Two bosons in a double well, in one dimension

Two bosons (ħ = m = 1) move in the continuum on the whole line, in the potential v(x) = −4 exp(−(x + 1)²) − 4.5 exp(−(x − 1)²). They have the softened dipolar repulsion w(r) = 2/(r² + 1)^(3/2). E is the lowest level, and E′ the second level.

Bounds, including those on v, orbital energies and Onsager's cost, are rounded outwards (lower ones down, upper ones up). Tabulated gaps come from the printed numbers.

Cutting the line at ±6 with Neumann conditions can only lower E, and v ≥ −0.001 outside. With one or two particles out there, their repulsion dropped and the rest bounded as below, the energy is at least −3.565 − 0.001 = −3.566 or −2 × 0.001 = −0.002. So a lower bound for |x| < 6 holds on the whole line, up to −3.566.

Inside the cuts, orbitals 1 to 4 have energies of at least −3.565, −2.885, −1.456, −0.421. Dropping w gives E ≥ −2 × 3.565 = −7.130.

Onsager: w is positive definite, so the two particles with countercharges 0.7 and 0.9 at −1 and 1 have energy ≥ 0, self-terms included. In place of their repulsion, v gains 0.7w(|x + 1|) + 0.9w(|x − 1|), at a cost of ½(2 + 0.7² + 0.9²)w(0) + 0.63w(2) ≤ 3.413. The new levels inside the cuts give E ≥ −2 × 2.094 − 3.413 = −7.601, worse than dropping w.

A preliminary trial state gives E ≤ −6.33. Bazley's inequality w ≥ P[P(w + c)⁻¹P]⁻¹P − c holds for any projection P and shift c > 0. If P keeps the orbital products with energy under the cutoff −6.33 + c, all others stay at or above −6.33, and a finite matrix gives the bound. For the orbitals (1,1) alone, ⟨w⟩ ≈ 1.072 would become 1/0.5373 − 1 ≈ 0.861 at c = 1. The cutoff −5.33 keeps (1,1), (1,2) and (2,2), where 1/(w + 1) ≈ [[0.537, −0.079, −0.117], [−0.079, 0.539, 0.092], [−0.117, 0.092, 0.604]]. From unrounded entries and orbital energies, H becomes [[−6.1599, 0.2294, 0.3459], [0.2294, −5.5162, −0.2502], [0.3459, −0.2502, −5.0078]], which gives −6.358. The best trial state's main configurations in the first eight orbitals have these uncertified weights.
orbitals | energy | in that matrix's lowest state | in the best trial state
(1,1) | −2 × 3.565 = −7.130 | 0.8051 | 0.7707
(1,2) | −3.565 − 2.885 = −6.450 | 0.1099 | 0.1158
(2,2) | −2 × 2.885 = −5.770 | 0.0850 | 0.0896
(1,3) | −3.565 − 1.456 = −5.021 | left out | 0.0215
(3,3) | −2 × 1.456 = −2.912 | left out | 0.0009
(2,3) | −2.885 − 1.456 = −4.341 | left out | 0.0009
(2,4) | −2.885 − 0.421 = −3.306 | left out | 0.0003
all others | – | under 0.0005 | 0.0003

Rayleigh–Ritz with walls at ±6 gives upper bounds, and gaps are relative to w's effect, 0.793.
c | cutoff | Neumann states | lower | upper | gap | time
1 | −5.33 | 3 | −6.358 | −6.274 | 11% | 20 ms
3 | −3.33 | 8 | −6.3387 | −6.3311 | 0.96% | 20 ms
5 | −1.33 | 22 | −6.3374 | −6.3360 | 0.18% | 30 ms
10 | 3.67 | 82 | −6.337106 | −6.337006 | 0.013% | 30 ms
30 | 23.67 | 322 | −6.3370841 | −6.3370821 | 0.00025% | 0.10 s
So −6.3370841 ≤ E ≤ −6.3370821. Even without w, the enclosures of the orbital energies would leave a gap of 1.0×10⁻⁶. The trial state has ⟨w⟩ ≈ 0.537 and largest natural occupations 1.755, 0.241, 0.004, under 0.001, with 0.89 and 1.11 particles nearest to x = −1 and 1.

The same method encloses the other states.
state | bound without w (inside the cuts) | main orbitals and weight | lower | upper | minus E
second level | −6.450 | (1,2), 74% | −5.4228756 | −5.4228703 | [0.9142065, 0.9142138]
third level | −5.770 | (2,2), 78% | −4.8252171 | −4.8252121 | [1.5118650, 1.5118720]

Other repulsions give:
w | E | E′ − E
0.2/(r² + 1)^(3/2) | [−7.02516, −7.02515] | [0.68310, 0.68312]
0.5/(r² + 1)^(3/2) | [−6.87855, −6.87853] | [0.69416, 0.69419]
1/(r² + 1)^(3/2) | [−6.66355, −6.66354] | [0.73652, 0.73654]
3/(r² + 1)^(3/2) | [−6.10840, −6.10839] | [1.15581, 1.15583]